A Schur complement for the Ising model in a tilted field on an open chain of three sites

The bonds ⟨ij⟩ are 1–2, 2–3. With Pauli matrices, H = Σ J ZᵢZⱼ − Σ h Xᵢ − Σ b Zᵢ. Enclose the lowest eigenvalue E₀ for
  (a) J = −3; h = 2 on site 2 and 4 elsewhere; b = 2 on site 2 and 3 elsewhere
  (b) J = −1; h = 1 on site 2 and 3 elsewhere; b = 1

Bounds, including intermediate ones, are rounded outwards (lower ones down, upper ones up). Percentages come from the rounded numbers as printed.

(a) No off-diagonal element is positive, so by Perron–Frobenius some ground state is nonnegative and has every symmetry. Up to the site permutation (1 3), the amplitudes (with their weights) are ψ₁ on ↑↑↑ (1), ψ₂ on ↓↑↑ (2), ψ₃ on ↑↓↑ (1), ψ₄ on ↓↓↑ (2), ψ₅ on ↓↑↓ (1), ψ₆ on ↓↓↓ (1). The weight w counts the configurations that share an amplitude. H is symmetric for the squared norm Σ wψ², and ⟨H⟩ = Σ wψ(Hψ)/Σ wψ². On the amplitudes, H acts as
  (Hψ)₁ = −14ψ₁ − 8ψ₂ − 2ψ₃
  (Hψ)₂ = −4ψ₁ − 2ψ₂ − 2ψ₄ − 4ψ₅
  (Hψ)₃ = −2ψ₁ + 2ψ₃ − 8ψ₄
  (Hψ)₄ = −2ψ₂ − 4ψ₃ + 2ψ₄ − 4ψ₆
  (Hψ)₅ = −8ψ₂ + 10ψ₅ − 2ψ₆
  (Hψ)₆ = −8ψ₄ − 2ψ₅ + 2ψ₆

Single out ψ₁, which has the lowest diagonal entry. Call its index a, and write Hₐₖ for the coefficient of ψₖ in (Hψ)ₐ. The block Q of the other amplitudes has no positive off-diagonal element. So for any positive vector u, it exceeds the diagonal matrix of the ratios dₖ = (Qu)ₖ/uₖ by a sum of squares. Eliminating those amplitudes then proves H ≥ E, if E is below every dₖ and Σₖ HₐₖHₖₐ/(dₖ − E) ≤ Hₐₐ − E. With u = (1, …, 1) the ratios are −8, −6, −8, 0, −8, and E = −17.73 passes:
  32/(−8 + 17.73) + 4/(−6 + 17.73) ≤ 3.6299 ≤ −14 + 17.73 = 3.73.

With u = (3, 2, 1, 1, 1) the ratios are −4, −2, −16, −16, −8, and E = −16.78 passes:
  32/(−4 + 16.78) + 4/(−2 + 16.78) ≤ 2.7746 ≤ −14 + 16.78 = 2.78.

For an upper bound, ψ = (29, 9, 4, 2, 3, 1) has Hψ = (−486, −150, −66, −34, −44, −20) and ⟨H⟩ = (−14094 − 2700 − 264 − 136 − 132 − 20)/(841 + 162 + 16 + 8 + 9 + 1) ≤ −16.7270. Second-order perturbation theory, Hₐₐ − Σₖ HₐₖHₖₐ/(Hₖₖ − Hₐₐ), gives −14 − 8/3 − 1/4 ≈ −16.917, provably too low.

Hence −16.78 ≤ E₀ ≤ −16.7270, a gap of 1.9% of the trial energy's depth below the best unsymmetrized configuration (at −14). Numerically (uncertified) E₀ ≈ −16.7293, so the lower bound has 96% of the slack.

(b) Now
  (Hψ)₁ = −5ψ₁ − 6ψ₂ − ψ₃
  (Hψ)₂ = −3ψ₁ − ψ₂ − ψ₄ − 3ψ₅
  (Hψ)₃ = −ψ₁ + ψ₃ − 6ψ₄
  (Hψ)₄ = −ψ₂ − 3ψ₃ + ψ₄ − 3ψ₆
  (Hψ)₅ = −6ψ₂ + 3ψ₅ − ψ₆
  (Hψ)₆ = −6ψ₄ − ψ₅ + ψ₆

Single out ψ₁. With u = (1, …, 1) the ratios are −5, −5, −6, −4, −6, and E = −9.38 passes:
  18/(−5 + 9.38) + 1/(−5 + 9.38) ≤ 4.3379 ≤ −5 + 9.38 = 4.38.

With u = (5, 3, 3, 3, 3) the ratios are −17/5, −5, −20/3, −8, −6, and E = −8.69 passes:
  18/(−17/5 + 8.69) + 1/(−5 + 8.69) ≤ 3.6737 ≤ −5 + 8.69 = 3.69.

For an upper bound, ψ = (24, 13, 5, 4, 7, 3) has Hψ = (−203, −110, −43, −33, −60, −28) and ⟨H⟩ = (−4872 − 2860 − 215 − 264 − 420 − 84)/(576 + 338 + 25 + 32 + 49 + 9) = −415/49 ≤ −8.4693. Second-order perturbation theory gives −5 − 9/2 − 1/6 ≈ −9.667, provably too low.

Hence −8.69 ≤ E₀ ≤ −8.4693, a gap of 6.4% of the trial energy's depth below the best unsymmetrized configuration (at −5). Numerically E₀ ≈ −8.4702, so the lower bound has over 99% of the slack.